Barta's bound for the XXZ model on a truncated tetrahedron

For 12 spins 1/2, H = Σ (−SᵢˣSⱼˣ − SᵢʸSⱼʸ − 0.5 SᵢᶻSⱼᶻ) over 18 bonds: the path 1–2–…–12, 1–11, 1–12, 2–4, 3–9, 5–7, 6–12, 8–10. Bound the lowest energy E with total Sᶻ = 0, and the step from E to the lowest energy with Sᶻ = 1.

Bounds are rounded outwards (lower ones down, upper ones up) unless marked “about”. Errors and the step's range come from the printed bounds.

Every exchange element is −1/2, though the graph has odd loops, so E ≥ min Hψ/ψ for any ψ > 0 on the 924 configurations with 6 spins down. If a counts antiparallel bonds, ψ = 1 has Hψ/ψ = −2.25 − 0.25a. As a is at most 14 and averages 18×2×6×6/(12×11) = 108/11, −5.75 ≤ E ≤ −4.704.

Take ψ = tᵃ with t = 1.04. Exchanging an antiparallel bond's spins adds −½t^(the change in a) to the diagonal energy. The worst configuration at each a:
a | configurations | down spins of the worst | Hψ/ψ
14 | 24 | {1,3,4,6,7,10} | 1.25 − ½(3 + 10t⁻² + t⁻⁴) ≥ −5.301
12 | 250 | {1,2,5,6,9,10} | 0.75 − ½(12) ≥ −5.250
10 | 360 | {1,2,3,6,7,8} | 0.25 − ½(4t² + 6) ≥ −4.914
8 | 204 | {1,2,4,5,7,8} | −0.25 − ½(8t²) ≥ −4.577
6 | 80 | {1…5,7} | −0.75 − ½(t⁴ + 4t² + 1) ≥ −3.999
4 | 6 | {2…7} | −1.25 − ½(4t⁴) ≥ −3.590
So E ≥ −5.301.

For comparison, a star of d bonds with Sᶻ = m has its lowest level at −Δ/4 − ½√((d+1)²/4 + (Δ² − 1)m²) if |m| ≤ (d − 1)/2, where Δ = −0.5 is the zz coupling. Its polarized states, at Δd/4, lie higher. H is half the sum of the stars of 3 bonds around every site, with the minima 0.125 − 4/4, so E ≥ ½(−12×0.875) = −5.25.

The eigenvector certifies −4.83842 ≤ E ≤ −4.83841. Barta's and Rayleigh's bounds, each optimized, with parameters counted after symmetry and errors relative to that upper end:
  tᵃ (1 parameter): −5.251 (8.5%) and −4.817 (0.44%)
  a factor per bond (2 parameters): −5.251 (8.5%) and −4.825 (0.28%)
  + pairs at distance 2 (3 parameters): −4.907 (1.4%) and −4.83784 (0.012%)
  + all pairs (4 parameters): −4.856 (0.36%) and −4.83836 (0.0010%)
Rayleigh's best t is about 1.122, and at its unrounded value Barta's bound is about −5.29.

With 5 spins down, such functions give [−4.79, −4.76302]. So by them alone the step lies between −4.79 + 4.83836 = 0.04836 and −4.76302 + 4.856 = 0.09298. That sector's eigenvector certifies [−4.76334, −4.76333], and the two eigenvectors narrow the difference to [0.07507, 0.07509].